# Completing a square for each off-diagonal term: one N–N σ bond and one lone pair of dinitrogen trioxide with the three bonds at N3 each 24° out of plane

Dinitrogen trioxide (N₂O₃, SMILES O=N[N+](=O)[O-], with its heavy atoms numbered from the left), with the three bonds at N3 each 24° out of plane. Bond lengths in Å: N2–N3 1.66. We keep 4 electrons in 3 localized RHF/6-31G orbitals, and freeze the other 34. Filled in the mean field: 1 = σ(N2–N3), 2 = p(O4). Empty: 3 = σ*(N2–N3).

H = Σ h_pq E_pq + ½ Σ (pq|rs) (E_pq E_rs − δ_qr E_ps), where E_pq = a†_p↑ a_q↑ + a†_p↓ a_q↓. It is defined by these rounded integrals, in units of 10 millihartree, with h_pq = h_qp and (pq|rs) = (qp|rs) = (rs|pq). Any others are zero.
h11 = −227, h22 = −199, h33 = −139, h12 = 11, h13 = 21, h23 = 3
(11|11) = 70, (11|22) = 33, (11|33) = 52, (22|22) = 76, (22|33) = 29, (33|33) = 56
(13|13) = 14, (23|23) = 2
(11|12) = −1, (11|13) = −13, (11|23) = 3, (22|12) = −2, (22|13) = −4, (22|23) = −7, (33|12) = 1, (33|13) = 2, (33|23) = 4
(12|13) = 2, (13|23) = 1

Proved bounds are rounded outwards, the gaps between them come from the printed numbers, and a number after “at most” is rounded up. Means, estimates and other approximate numbers below are rounded one at a time, so a list of them can miss its exact total in the last digit, and one that shows as zero may just be small. The bounds and gains that are used to compare choices come from unrounded coefficients, so a proof with rounded ones can differ from them. Choices that are combined are tuned again together, so their gains do not simply add.

The aim is to bound the lowest energy E with two up and two down electrons from below, by using the Cauchy–Schwarz inequality to trade every term that moves electrons for terms that only count them.

## A trial state

H is small enough to diagonalize numerically, so we use the ground state and its energy to choose a short trial state, allowing up to nine configurations and 30 determinants in all. For an upper bound, mix these configurations, where |↑↓2⟩ means a†_1↑ a†_2↓ a†_3↑ a†_3↓ acting on the vacuum, and so on:
φ1 = |220⟩
φ2 = |022⟩
φ3 = |↑↓2⟩ − |↓↑2⟩
φ4 = |↑2↓⟩ − |↓2↑⟩
φ5 = |202⟩
The determinant |220⟩ has the energy −2·227 − 2·199 + 70 + 76 + 4·33 = −574. By the Slater–Condon rules, the lower triangle of ⟨φi|H + 574|φj⟩ is
φ1: 0
φ2: 14, 142
φ3: −2, 20, 210
φ4: 0, 30, 2, 148
φ5: 2, 0, 22, 0, 148
Take ψ = 50 φ1 − 5 φ2 + φ3 + φ4 − φ5. Then ⟨ψ|H + 574|ψ⟩ = −3884 and ⟨ψ|ψ⟩ = 2530, so E ≤ −574 − 3884/2530 ≤ −575.53.

## The terms to pay for

Write a1 = a_1↑ and b1 = a_1↓, x1 = a1†a1 and y1 = b1†b1 for their occupations, x1′ = 1 − x1, and so on. Let D be the part of H that is diagonal in these occupations. The ground state can be taken even or odd under reversing all spins. Then a term and its mirror image have the same mean, so we add their coefficients, and we average over each determinant and its mirror image. Measured from −574, D has the values
|220⟩ 0, |2↑↓⟩ 37, |↑2↓⟩ 60, |↑↓2⟩ 105, |022⟩ 142, |202⟩ 148

The amplitude of a single hop can depend on the other occupations. Wherever the hop can act, we can rewrite it by using x + x′ = 1 and the fixed numbers of electrons: the x′ add up to 1 and the y′ add up to 1. We choose the form whose pieces will be cheapest, which usually means factors that are rarely 1 in ψ:
a2†a1: 22 − 2 y1 − 4 y2 + 2 y3 becomes 20 y1′ + 22 y2′ + 16 y3′
a3†a1: 42 − 26 y1 − 8 x2 − 8 y2 + 4 y3 becomes 30 y1′ + 12 y2′
a3†a2: 6 + 2 x1 + 6 y1 − 14 y2 + 8 y3 becomes 2 y1′ + 22 y2′

The rest of H is then Σ t (X + X†), with these terms.

| term | X | t | 2t ⟨X⟩ in ψ |
| --- | --- | --- | --- |
| 1 | a1†b3†b1a2 | 4 | 0.00 |
| 2 | a1†b3†b1a3 | 14 | 0.01 |
| 3 | a2†b3†b1a1 | 4 | 0.00 |
| 4 | a2†b3†b1a3 | 2 | 0.00 |
| 5 | a2†b3†b2a3 | 2 | 0.00 |
| 6 | a3†b3†b1a1 | 14 | −2.77 |
| 7 | a3†b3†b1a2 | 2 | −0.08 |
| 8 | a3†b3†b2a2 | 2 | −0.08 |
| 9 | y1′a2†a1 | 20 | −0.08 |
| 10 | y2′a2†a1 | 22 | −0.02 |
| 11 | y3′a2†a1 | 16 | 0.00 |
| 12 | y1′a3†a1 | 30 | −0.12 |
| 13 | y2′a3†a1 | 12 | 0.00 |
| 14 | y1′a3†a2 | 2 | 0.00 |
| 15 | y2′a3†a2 | 22 | 0.00 |

## Choosing how to factor each term

If X = ±A†B, and α and β are positive with αβ ≥ t², then
α A†A + β B†B + t (X + X†) = (αA ± tB)†(αA ± tB)/α + (β − t²/α) B†B ≥ 0.
So the term can be traded for −α A†A − β B†B, which is diagonal. In a state where these two have the means p and q, the best ratio is α/β = q/p, and the trade costs 2|t| √(pq). We want the factoring with the smallest pq, among those with at most two fermion operators in each factor. To estimate p and q, use ψ, adding 0.001 to the probability of every determinant, without normalizing again, so that none is free.

Term 6, a3†b3†b1a1:
(b3a3)†(b1a1): ⟨x3y3⟩ ≈ 0.015 and ⟨x1y1⟩ ≈ 0.993, which costs about 3.42
−(b1†a3)†(b3†a1): ⟨x3y1′⟩ ≈ 0.0123 and ⟨x1y3′⟩ ≈ 0.9901, which costs about 3.09
(a1†a3)†(b3†b1): ⟨x1′x3⟩ ≈ 0.0137 and ⟨y1y3′⟩ ≈ 0.9915, which costs about 3.26
(b1†b3)†(a3†a1): ⟨y1′y3⟩ ≈ 0.0137 and ⟨x1x3′⟩ ≈ 0.9915, which costs about 3.26
−(a1†b3)†(a3†b1): ⟨x1′y3⟩ ≈ 0.0123 and ⟨x3′y1⟩ ≈ 0.9901, which costs about 3.09
(a1†b1†)†(a3†b3†): ⟨x1′y1′⟩ ≈ 0.01088 and ⟨x3′y3′⟩ ≈ 0.98914, which costs about 2.90
Take (a1†b1†)†(a3†b3†).

Term 7, a3†b3†b1a2:
(b3a3)†(b1a2): ⟨x3y3⟩ ≈ 0.015 and ⟨x2y1⟩ ≈ 0.993, which costs about 0.49
−(b1†a3)†(b3†a2): ⟨x3y1′⟩ ≈ 0.012 and ⟨x2y3′⟩ ≈ 0.991, which costs about 0.44
(a2†a3)†(b3†b1): ⟨x2′x3⟩ ≈ 0.004 and ⟨y1y3′⟩ ≈ 0.992, which costs about 0.25
(b1†b3)†(a3†a2): ⟨y1′y3⟩ ≈ 0.014 and ⟨x2x3′⟩ ≈ 0.992, which costs about 0.47
−(a2†b3)†(a3†b1): ⟨x2′y3⟩ ≈ 0.0028 and ⟨x3′y1⟩ ≈ 0.9901, which costs about 0.21
(a2†b1†)†(a3†b3†): ⟨x2′y1′⟩ ≈ 0.0014 and ⟨x3′y3′⟩ ≈ 0.9891, which costs about 0.15
Take (a2†b1†)†(a3†b3†).

Term 11, y3′a2†a1:
(b3†a2)†(b3†a1): ⟨x2y3′⟩ ≈ 0.9905 and ⟨x1y3′⟩ ≈ 0.9901, which costs about 31.69
−(a1†b3†)†(a2†b3†): ⟨x1′y3′⟩ ≈ 0.0014 and ⟨x2′y3′⟩ ≈ 0.0010, which costs about 0.04
(y3′)†(a2†a1): ⟨y3′⟩ ≈ 0.9915 and ⟨x1x2′⟩ ≈ 0.0038, which costs about 1.96
(a1†a2)†(y3′): ⟨x1′x2⟩ ≈ 0.0137 and ⟨y3′⟩ ≈ 0.9915, which costs about 3.73
Take −(a1†b3†)†(a2†b3†).

Term 12, y1′a3†a1:
(b1†a3)†(b1†a1): ⟨x3y1′⟩ ≈ 0.0123 and ⟨x1y1′⟩ ≈ 0.0028, which costs about 0.35
−(a1†b1†)†(a3†b1†): ⟨x1′y1′⟩ ≈ 0.0109 and ⟨x3′y1′⟩ ≈ 0.0014, which costs about 0.23
(y1′)†(a3†a1): ⟨y1′⟩ ≈ 0.0137 and ⟨x1x3′⟩ ≈ 0.9915, which costs about 6.99
(a1†a3)†(y1′): ⟨x1′x3⟩ ≈ 0.0137 and ⟨y1′⟩ ≈ 0.0137, which costs about 0.82
Take −(a1†b1†)†(a3†b1†).

## Balancing the squares

Factor the other terms by the same rule. The bound will be the lowest value of what is left of D, so no determinant may be lowered too far. Each proof is tuned with a small margin for rounding and a slight preference for small α and β, which can lower its bound a little. With the ratios that suit ψ, |022⟩ would be left at about −10.6. Shifting the ratios numerically, to make the lowest value as high as possible, gives these.

| term | t | X | α A†A | β B†B | slack in ψ |
| --- | --- | --- | --- | --- | --- |
| 1 | 4 | (a2†b1†)†(a1†b3†) | 6.74 x2′y1′ | 2.38 x1′y3′ | 0.01 |
| 2 | 14 | (a3†b1†)†(a1†b3†) | 14 x3′y1′ | 14 x1′y3′ | 0.02 |
| 3 | 4 | (a1†b1†)†(a2†b3†) | 0.97 x1′y1′ | 16.5 x2′y3′ | 0.01 |
| 4 | 2 | (a3†b1†)†(a2†b3†) | 1.29 x3′y1′ | 3.11 x2′y3′ | 0.00 |
| 5 | 2 | (a3†b2†)†(a2†b3†) | 2 x3′y2′ | 2 x2′y3′ | 0.00 |
| 6 | 14 | (a1†b1†)†(a3†b3†) | 126 x1′y1′ | 1.56 x3′y3′ | 0.02 |
| 7 | 2 | (a2†b1†)†(a3†b3†) | 81 x2′y1′ | 0.05 x3′y3′ | 0.00 |
| 8 | 2 | (a2†b2†)†(a3†b3†) | 95 x2′y2′ | 0.05 x3′y3′ | 0.01 |
| 9 | 20 | −(a1†b1†)†(a2†b1†) | 4.46 x1′y1′ | 89.7 x2′y1′ | 0.00 |
| 10 | 22 | −(a1†b2†)†(a2†b2†) | 18.76 x1′y2′ | 25.8 x2′y2′ | 0.00 |
| 11 | 16 | −(a1†b3†)†(a2†b3†) | 10.29 x1′y3′ | 24.9 x2′y3′ | 0.00 |
| 12 | 30 | −(a1†b1†)†(a3†b1†) | 11.28 x1′y1′ | 79.8 x3′y1′ | 0.02 |
| 13 | 12 | −(a1†b2†)†(a3†b2†) | 12.9 x1′y2′ | 11.17 x3′y2′ | 0.01 |
| 14 | 2 | −(a2†b1†)†(a3†b1†) | 3.37 x2′y1′ | 1.19 x3′y1′ | 0.00 |
| 15 | 22 | −(a2†b2†)†(a3†b2†) | 27.9 x2′y2′ | 17.35 x3′y2′ | 0.01 |

What is left of D is
|220⟩ −1.66, |2↑↓⟩ −1.515, |↑2↓⟩ −1.475, |↑↓2⟩ −1.235, |022⟩ −0.71, |202⟩ −0.7
Its lowest value gives E ≥ −574 − 1.66 = −575.66. That is at most 0.13 below the upper bound. The slacks in the table account for 0.11, and determinants that are left above the lowest for 0.01. Rounding accounts for the remaining 0.01.

## Looking for better squares

No ratios can do much better with these squares, because they can't rule out a mixture of determinants with about these probabilities, each including its mirror image, in which the terms lower the energy by as much as the squares allow:
|220⟩ 0.982, |2↑↓⟩ 0.0014, |↑2↓⟩ 0.0033, |↑↓2⟩ 0.0012, |022⟩ 0.012, |202⟩ 0.00043
These are rounded, and any under 0.000001 are left out, so they may not add up to exactly 1.

A new square can help only if it rules that mixture out.
- Another factoring can help only if its pq is smaller for the mixture.
- Putting 1 = a†a + aa† between A† and B, for any spin orbital, gives factors with one more fermion operator, which lower fewer determinants.
- A square of two products lets its term lower the energy, whatever its sign in ψ. If the term doesn't really lower the energy, add a third product that cancels the other two on ψ. Its cross terms change other terms' coefficients.

For each term, we scan all the other factorings, and all the ways to insert 1 just once in its present factoring, to find which cost least for the mixture. We also scan the terms' factors for a third product that cancels well. The candidates are the most promising few of each kind, judged by their costs and by the terms' signs in ψ.

With the best unrounded ratios, the squares so far give about −575.63. Here are the candidates that the scan picks, with costs from the unrounded probabilities, and each with the rise from that when all the ratios are balanced again (computed, not proved).
1. Square a3†b1† + a1†b3† − 0.4 a1†b1† for term 2. That term's full cost for the mixture is 0.05, and it contributes 0.01 in ψ. Rise: 0.05.
2. Factor some of term 4 as −(a3†b3)†(a2†b1). Its cost for the mixture goes from 0.00 to 0.01. Rise: 0.00.
3. Factor some of term 5 as (b2†b3)†(a2†a3). Its cost for the mixture goes from 0.00 to 0.01. Rise: 0.00.
4. Square a1†b1† − a2†b1† + 0.08 a3†b3† for term 9. That term's full cost for the mixture is 0.11, and it contributes −0.08 in ψ. Rise: 0.00.
5. Square a1†b3† − a2†b3† − 0.2 a1†b1† for term 11. That term's full cost for the mixture is 0.03, and it contributes 0.00 in ψ. Rise: 0.02.
We add them in turn, largest rise first, and keep up to four that each gain more than 0.03 plus 6% of the gap to the upper bound, both alone and on top of those already kept. If together they close less than 15% of that gap, we keep none.
Take candidate 1, for a bound of about −575.58.

We scan again, and try five candidates, but none adds enough to keep. The best would raise the bound by about 0.02 (computed, not proved).

## The improved proof

With |A|² = A†A, subtract
19.5|a3†b1† + a1†b3† − 0.4 a1†b1†|², which takes 19.5 x3′y1′ + 19.5 x1′y3′ + 3.12 x1′y1′ from D
That leaves t = −5.5 for term 2 and t = 14.4 for term 12.

| term | t | X | α A†A | β B†B | slack in ψ |
| --- | --- | --- | --- | --- | --- |
| 1 | 4 | (a2†b1†)†(a1†b3†) | 4.86 x2′y1′ | 3.3 x1′y3′ | 0.01 |
| 2 | −5.5 | (a3†b1†)†(a1†b3†) | 5.5 x3′y1′ | 5.5 x1′y3′ | 0.00 |
| 3 | 4 | (a1†b1†)†(a2†b3†) | 0.87 x1′y1′ | 18.6 x2′y3′ | 0.01 |
| 4 | 2 | (a3†b1†)†(a2†b3†) | 1.6 x3′y1′ | 2.5 x2′y3′ | 0.00 |
| 5 | 2 | (a3†b2†)†(a2†b3†) | 2 x3′y2′ | 2 x2′y3′ | 0.00 |
| 6 | 14 | (a1†b1†)†(a3†b3†) | 130 x1′y1′ | 1.51 x3′y3′ | 0.01 |
| 7 | 2 | (a2†b1†)†(a3†b3†) | 84 x2′y1′ | 0.05 x3′y3′ | 0.00 |
| 8 | 2 | (a2†b2†)†(a3†b3†) | 98 x2′y2′ | 0.05 x3′y3′ | 0.01 |
| 9 | 20 | −(a1†b1†)†(a2†b1†) | 4.43 x1′y1′ | 90.3 x2′y1′ | 0.00 |
| 10 | 22 | −(a1†b2†)†(a2†b2†) | 18.91 x1′y2′ | 25.6 x2′y2′ | 0.00 |
| 11 | 16 | −(a1†b3†)†(a2†b3†) | 12.8 x1′y3′ | 20 x2′y3′ | 0.01 |
| 12 | 14.4 | −(a1†b1†)†(a3†b1†) | 3.88 x1′y1′ | 53.5 x3′y1′ | 0.00 |
| 13 | 12 | −(a1†b2†)†(a3†b2†) | 11.71 x1′y2′ | 12.3 x3′y2′ | 0.00 |
| 14 | 2 | −(a2†b1†)†(a3†b1†) | 2.43 x2′y1′ | 1.65 x3′y1′ | 0.00 |
| 15 | 22 | −(a2†b2†)†(a3†b2†) | 24.9 x2′y2′ | 19.44 x3′y2′ | 0.01 |

What is left of D is
|220⟩ −1.61, |2↑↓⟩ −1.42, |↑2↓⟩ −1.425, |↑↓2⟩ −1.105, |022⟩ −0.3, |202⟩ −0.5
Its lowest value gives E ≥ −574 − 1.61 = −575.61. That is at most 0.08 below the upper bound. The slacks in the table account for 0.06, the squares of three products for 0.00, and determinants that are left above the lowest for 0.01. Rounding accounts for the remaining 0.01.

## Result

So −575.61 ≤ E ≤ −575.53 is proved for this Hamiltonian. The window is 0.08 wide (about 0.80 millihartree), against the 1.53 by which the upper bound lies below the lowest determinant. Diagonalizing in floating point gives E ≈ −575.54, which isn't part of the proof.

# The same method for 4 electrons in 3 orbitals of dinitrogen trioxide with the three bonds at N3 each 32° out of plane

Dinitrogen trioxide (N₂O₃, SMILES O=N[N+](=O)[O-], with its heavy atoms numbered from the left), with the three bonds at N3 each 32° out of plane. Bond lengths in Å: O1–N2 1.16; N2–N3 1.65. We keep 4 electrons in 3 localized RHF/6-31G orbitals, and freeze the other 34. Filled in the mean field: 1 = p(N2) − sp(N3), 2 = p(O4). Empty: 3 = σ*(O1–N2–N3).

H = Σ h_pq E_pq + ½ Σ (pq|rs) (E_pq E_rs − δ_qr E_ps), where E_pq = a†_p↑ a_q↑ + a†_p↓ a_q↓. It is defined by these rounded integrals, in units of 10 millihartree, with h_pq = h_qp and (pq|rs) = (qp|rs) = (rs|pq). Any others are zero.
h11 = −222, h22 = −200, h33 = −130, h12 = −10, h13 = −19, h23 = 3
(11|11) = 72, (11|22) = 33, (11|33) = 44, (22|22) = 78, (22|33) = 28, (33|33) = 56
(13|13) = 9, (23|23) = 1
(11|13) = 14, (11|23) = 1, (22|12) = 2, (22|13) = 2, (22|23) = −4, (33|12) = −1, (33|13) = −4, (33|23) = 2
(13|23) = −1

The aim is to bound the lowest energy E with two up and two down electrons from below, by using the Cauchy–Schwarz inequality to trade every term that moves electrons for terms that only count them.

## A trial state

H is small enough to diagonalize numerically, so we use the ground state and its energy to choose a short trial state, allowing up to nine configurations and 30 determinants in all. For an upper bound, mix these configurations, where |2↑↓⟩ means a†_1↑ a†_1↓ a†_2↑ a†_3↓ acting on the vacuum, and so on:
φ1 = |220⟩
φ2 = |022⟩
φ3 = |2↑↓⟩ − |2↓↑⟩
φ4 = |↑↓2⟩ − |↓↑2⟩
The determinant |220⟩ has the energy −2·222 − 2·200 + 72 + 78 + 4·33 = −562. By the Slater–Condon rules, the lower triangle of ⟨φi|H + 562|φj⟩ is
φ1: 0
φ2: 9, 146
φ3: 2, 0, 68
φ4: 2, −18, 14, 206
Take ψ = 100 φ1 − 6 φ2 − 3 φ3 − φ4. Then ⟨ψ|H + 562|ψ⟩ = −6458 and ⟨ψ|ψ⟩ = 10056, so E ≤ −562 − 6458/10056 ≤ −562.64.

## The terms to pay for

The ground state can be taken even or odd under reversing all spins. Then a term and its mirror image have the same mean, so we add their coefficients, and we average over each determinant and its mirror image. Measured from −562, D has the values
|220⟩ 0, |2↑↓⟩ 33, |↑2↓⟩ 53, |↑↓2⟩ 103, |202⟩ 144, |022⟩ 146

The amplitude of a single hop can depend on the other occupations. Wherever the hop can act, we can rewrite it by using x + x′ = 1 and the fixed numbers of electrons: the x′ add up to 1 and the y′ add up to 1. We choose the form whose pieces will be cheapest, which usually means factors that are rarely 1 in ψ:
a2†a1: −20 + 4 y2 − 2 y3 becomes −18 y1′ − 22 y2′ − 16 y3′
a3†a1: −38 + 28 y1 + 4 x2 + 4 y2 − 8 y3 becomes −38 y1′ − 14 y2′ − 2 y3′
a3†a2: 6 + 2 x1 + 2 y1 − 8 y2 + 4 y3 becomes 4 y1′ + 14 y2′ + 2 y3′

The rest of H is then Σ t (X + X†), with these terms.

| term | X | t | 2t ⟨X⟩ in ψ |
| --- | --- | --- | --- |
| 1 | a1†b3†b1a3 | 9 | 0.00 |
| 2 | a2†b3†b1a3 | −2 | 0.00 |
| 3 | a2†b3†b2a3 | 1 | 0.00 |
| 4 | a3†b3†b1a1 | 9 | −1.07 |
| 5 | a3†b3†b1a2 | −2 | −0.04 |
| 6 | a3†b3†b2a2 | 1 | 0.00 |
| 7 | y1′a2†a1 | −18 | −0.02 |
| 8 | y2′a2†a1 | −22 | 0.00 |
| 9 | y3′a2†a1 | −16 | 0.00 |
| 10 | y1′a3†a1 | −38 | 0.00 |
| 11 | y2′a3†a1 | −14 | 0.01 |
| 12 | y3′a3†a1 | −2 | 0.00 |
| 13 | y1′a3†a2 | 4 | 0.00 |
| 14 | y2′a3†a2 | 14 | 0.00 |
| 15 | y3′a3†a2 | 2 | −0.12 |

## Choosing how to factor each term

Term 4, a3†b3†b1a1:
(b3a3)†(b1a1): ⟨x3y3⟩ ≈ 0.0078 and ⟨x1y1⟩ ≈ 1.0002, which costs about 1.59
−(b1†a3)†(b3†a1): ⟨x3y1′⟩ ≈ 0.00568 and ⟨x1y3′⟩ ≈ 0.99733, which costs about 1.35
(a1†a3)†(b3†b1): ⟨x1′x3⟩ ≈ 0.0067 and ⟨y1y3′⟩ ≈ 0.9983, which costs about 1.47
(b1†b3)†(a3†a1): ⟨y1′y3⟩ ≈ 0.0067 and ⟨x1x3′⟩ ≈ 0.9983, which costs about 1.47
−(a1†b3)†(a3†b1): ⟨x1′y3⟩ ≈ 0.00568 and ⟨x3′y1⟩ ≈ 0.99733, which costs about 1.35
(a1†b1†)†(a3†b3†): ⟨x1′y1′⟩ ≈ 0.0046 and ⟨x3′y3′⟩ ≈ 0.9954, which costs about 1.22
Take (a1†b1†)†(a3†b3†).

Term 5, a3†b3†b1a2:
(b3a3)†(b1a2): ⟨x3y3⟩ ≈ 0.0078 and ⟨x2y1⟩ ≈ 0.9994, which costs about 0.35
−(b1†a3)†(b3†a2): ⟨x3y1′⟩ ≈ 0.0057 and ⟨x2y3′⟩ ≈ 0.9964, which costs about 0.30
(a2†a3)†(b3†b1): ⟨x2′x3⟩ ≈ 0.004 and ⟨y1y3′⟩ ≈ 0.998, which costs about 0.25
(b1†b3)†(a3†a2): ⟨y1′y3⟩ ≈ 0.007 and ⟨x2x3′⟩ ≈ 0.998, which costs about 0.33
−(a2†b3)†(a3†b1): ⟨x2′y3⟩ ≈ 0.002 and ⟨x3′y1⟩ ≈ 0.997, which costs about 0.18
(a2†b1†)†(a3†b3†): ⟨x2′y1′⟩ ≈ 0.001 and ⟨x3′y3′⟩ ≈ 0.995, which costs about 0.13
Take (a2†b1†)†(a3†b3†).

Term 9, y3′a2†a1:
(b3†a2)†(b3†a1): ⟨x2y3′⟩ ≈ 0.9964 and ⟨x1y3′⟩ ≈ 0.9973, which costs about 31.90
−(a1†b3†)†(a2†b3†): ⟨x1′y3′⟩ ≈ 0.0010 and ⟨x2′y3′⟩ ≈ 0.0019, which costs about 0.04
(y3′)†(a2†a1): ⟨y3′⟩ ≈ 0.998 and ⟨x1x2′⟩ ≈ 0.004, which costs about 2.02
(a1†a2)†(y3′): ⟨x1′x2⟩ ≈ 0.00668 and ⟨y3′⟩ ≈ 0.99833, which costs about 2.61
Take −(a1†b3†)†(a2†b3†).

Term 10, y1′a3†a1:
(b1†a3)†(b1†a1): ⟨x3y1′⟩ ≈ 0.006 and ⟨x1y1′⟩ ≈ 0.002, which costs about 0.26
−(a1†b1†)†(a3†b1†): ⟨x1′y1′⟩ ≈ 0.0046 and ⟨x3′y1′⟩ ≈ 0.0010, which costs about 0.16
(y1′)†(a3†a1): ⟨y1′⟩ ≈ 0.00668 and ⟨x1x3′⟩ ≈ 0.99833, which costs about 6.21
(a1†a3)†(y1′): ⟨x1′x3⟩ ≈ 0.0067 and ⟨y1′⟩ ≈ 0.0067, which costs about 0.51
Take −(a1†b1†)†(a3†b1†).

## Balancing the squares

Factor the other terms by the same rule. With the ratios that suit ψ, |↑2↓⟩ would be left at about −42.7. Shifting the ratios numerically, to make the lowest value as high as possible, gives these.

| term | t | X | α A†A | β B†B | slack in ψ |
| --- | --- | --- | --- | --- | --- |
| 1 | 9 | (a3†b1†)†(a1†b3†) | 9 x3′y1′ | 9 x1′y3′ | 0.00 |
| 2 | −2 | (a3†b1†)†(a2†b3†) | 1.66 x3′y1′ | 2.41 x2′y3′ | 0.00 |
| 3 | 1 | (a3†b2†)†(a2†b3†) | x3′y2′ | x2′y3′ | 0.00 |
| 4 | 9 | (a1†b1†)†(a3†b3†) | 109 x1′y1′ | 0.75 x3′y3′ | 0.06 |
| 5 | −2 | (a2†b1†)†(a3†b3†) | 84 x2′y1′ | 0.05 x3′y3′ | 0.02 |
| 6 | 1 | (a2†b2†)†(a3†b3†) | 62 x2′y2′ | 0.02 x3′y3′ | 0.02 |
| 7 | −18 | −(a1†b1†)†(a2†b1†) | 5.2 x1′y1′ | 62.4 x2′y1′ | 0.00 |
| 8 | −22 | −(a1†b2†)†(a2†b2†) | 14.99 x1′y2′ | 32.3 x2′y2′ | 0.00 |
| 9 | −16 | −(a1†b3†)†(a2†b3†) | 13.34 x1′y3′ | 19.2 x2′y3′ | 0.02 |
| 10 | −38 | −(a1†b1†)†(a3†b1†) | 32.24 x1′y1′ | 44.8 x3′y1′ | 0.12 |
| 11 | −14 | −(a1†b2†)†(a3†b2†) | 34.1 x1′y2′ | 5.75 x3′y2′ | 0.02 |
| 12 | −2 | −(a1†b3†)†(a3†b3†) | 28 x1′y3′ | 0.15 x3′y3′ | 0.15 |
| 13 | 4 | −(a2†b1†)†(a3†b1†) | 11.7 x2′y1′ | 1.37 x3′y1′ | 0.00 |
| 14 | 14 | −(a2†b2†)†(a3†b2†) | 50.2 x2′y2′ | 3.91 x3′y2′ | 0.00 |
| 15 | 2 | −(a2†b3†)†(a3†b3†) | 34 x2′y3′ | 0.12 x3′y3′ | 0.03 |

What is left of D is
|220⟩ −1.09, |2↑↓⟩ −0.635, |↑2↓⟩ −0.585, |↑↓2⟩ −0.595, |202⟩ −0.5, |022⟩ −0.44
Its lowest value gives E ≥ −562 − 1.09 = −563.09. That is at most 0.45 below the upper bound. The slacks in the table account for 0.44, and determinants that are left above the lowest for 0.00. Rounding accounts for the remaining 0.01.

## Looking for better squares

No ratios can do much better with these squares, because they can't rule out a mixture of determinants with about these probabilities, each including its mirror image, in which the terms lower the energy by as much as the squares allow:
|220⟩ 0.976, |2↑↓⟩ 0.0065, |↑2↓⟩ 0.0094, |↑↓2⟩ 0.0011, |202⟩ 0.00025, |022⟩ 0.0066
These are rounded, and any under 0.000001 are left out, so they may not add up to exactly 1.

With the best unrounded ratios, the squares so far give about −563.05. Here are the candidates that the scan picks, with costs from the unrounded probabilities, and each with the rise from that when all the ratios are balanced again (computed, not proved).
1. Factor some of term 2 as −(a3†b3)†(a2†b1). Its cost for the mixture goes from 0.02 to 0.02. Rise: 0.00.
2. Factor some of term 3 as (b2†b3)†(a2†a3). Its cost for the mixture goes from 0.01 to 0.01. Rise: 0.00.
3. Square a1†b3† + a2†b3† − a3†b2† for term 9. That term's full cost for the mixture is 0.12, and it contributes 0.00 in ψ. Rise: 0.00.
4. Square a1†b1† + a3†b1† + 0.06 a3†b3† for term 10. That term's full cost for the mixture is 0.42, and it contributes 0.00 in ψ. Rise: 0.33.
5. Square a1†b2† + a3†b2† − 0.04 a3†b3† for term 11. That term's full cost for the mixture is 0.04, and it contributes 0.01 in ψ. Rise: 0.04.
Take candidate 4, for a bound of about −562.72.

What can't be ruled out now is a mixture of determinants with about these probabilities, each including its mirror image, in which the terms lower the energy by as much as the squares allow:
|220⟩ 0.990, |2↑↓⟩ 0.0038, |↑2↓⟩ 0.00087, |↑↓2⟩ 0.00081, |202⟩ 0.00020, |022⟩ 0.0043
These are rounded, and any under 0.000001 are left out, so they may not add up to exactly 1.

With the best unrounded ratios, the squares so far give about −562.72. Here are the candidates that the scan picks, with costs from the unrounded probabilities, and each with the rise from that when all the ratios are balanced again (computed, not proved).
1. Factor some of term 2 as −(a3†b3)†(a2†b1). Its cost for the mixture goes from 0.00 to 0.01. Rise: 0.00.
2. Factor some of term 3 as −(b2†a2)†(b3†a3). Its cost for the mixture goes from 0.00 to 0.00. Rise: 0.00.
3. Square a1†b1† + a2†b1† + 0.05 a3†b3† for term 7. That term's full cost for the mixture is 0.05, and it contributes −0.02 in ψ. Rise: 0.00.
4. Square a1†b3† + a2†b3† − a3†b2† for term 9. That term's full cost for the mixture is 0.03, and it contributes 0.00 in ψ. Rise: 0.00.
5. Square a1†b2† + a3†b2† − 0.04 a3†b3† for term 11. That term's full cost for the mixture is 0.02, and it contributes 0.01 in ψ. Rise: 0.03.
Take candidate 5, for a bound of about −562.69.

We allow only two rounds, so we stop here.

## The improved proof

With |A|² = A†A, subtract
34.4|a1†b1† + a3†b1† + 0.06 a3†b3†|², which takes 34.4 x1′y1′ + 34.4 x3′y1′ + 0.12384 x3′y3′ from D
14.7|a1†b2† + a3†b2† − 0.04 a3†b3†|², which takes 14.7 x1′y2′ + 14.7 x3′y2′ + 0.02352 x3′y3′ from D
That leaves t = 6.936 for term 4, t = −1.412 for term 5, t = −3.6 for term 10, t = 0.7 for term 11, t = 0.064 for term 12 and t = 1.412 for term 15.

| term | t | X | α A†A | β B†B | slack in ψ |
| --- | --- | --- | --- | --- | --- |
| 1 | 9 | (a3†b1†)†(a1†b3†) | 9 x3′y1′ | 9 x1′y3′ | 0.00 |
| 2 | −2 | (a3†b1†)†(a2†b3†) | 4 x3′y1′ | x2′y3′ | 0.00 |
| 3 | 1 | (a3†b2†)†(a2†b3†) | x3′y2′ | x2′y3′ | 0.00 |
| 4 | 6.936 | (a1†b1†)†(a3†b3†) | 106 x1′y1′ | 0.46 x3′y3′ | 0.01 |
| 5 | −1.412 | (a2†b1†)†(a3†b3†) | 91 x2′y1′ | 0.03 x3′y3′ | 0.01 |
| 6 | 1 | (a2†b2†)†(a3†b3†) | 76 x2′y2′ | 0.02 x3′y3′ | 0.02 |
| 7 | −18 | −(a1†b1†)†(a2†b1†) | 4.29 x1′y1′ | 75.6 x2′y1′ | 0.00 |
| 8 | −22 | −(a1†b2†)†(a2†b2†) | 18.55 x1′y2′ | 26.1 x2′y2′ | 0.00 |
| 9 | −16 | −(a1†b3†)†(a2†b3†) | 32 x1′y3′ | 8 x2′y3′ | 0.01 |
| 10 | −3.6 | −(a1†b1†)†(a3†b1†) | 1.08 x1′y1′ | 12.1 x3′y1′ | 0.00 |
| 11 | 0.7 | −(a1†b2†)†(a3†b2†) | 1.7 x1′y2′ | 0.29 x3′y2′ | 0.00 |
| 12 | 0.064 | −(a1†b3†)†(a3†b3†) | 3.3 x1′y3′ | 0.01 x3′y3′ | 0.01 |
| 13 | 4 | −(a2†b1†)†(a3†b1†) | 4.99 x2′y1′ | 3.21 x3′y1′ | 0.00 |
| 14 | 14 | −(a2†b2†)†(a3†b2†) | 41.5 x2′y2′ | 4.73 x3′y2′ | 0.00 |
| 15 | 1.412 | −(a2†b3†)†(a3†b3†) | 36 x2′y3′ | 0.06 x3′y3′ | 0.01 |

What is left of D is
|220⟩ −0.72736, |2↑↓⟩ −0.36, |↑2↓⟩ −0.505, |↑↓2⟩ −0.27, |202⟩ 0.4, |022⟩ 0.23
Its lowest value gives E ≥ −562 − 0.72736 = −562.72736. That is at most 0.09 below the upper bound. The slacks in the table account for 0.07, the squares of three products for 0.00, and determinants that are left above the lowest for 0.00. Rounding accounts for the remaining 0.02.

## Result

So, rounding outwards, −562.73 ≤ E ≤ −562.64 is proved for this Hamiltonian. The window is 0.09 wide (about 0.90 millihartree), against the 0.64 by which the upper bound lies below the lowest determinant. Diagonalizing in floating point gives E ≈ −562.65, which isn't part of the proof.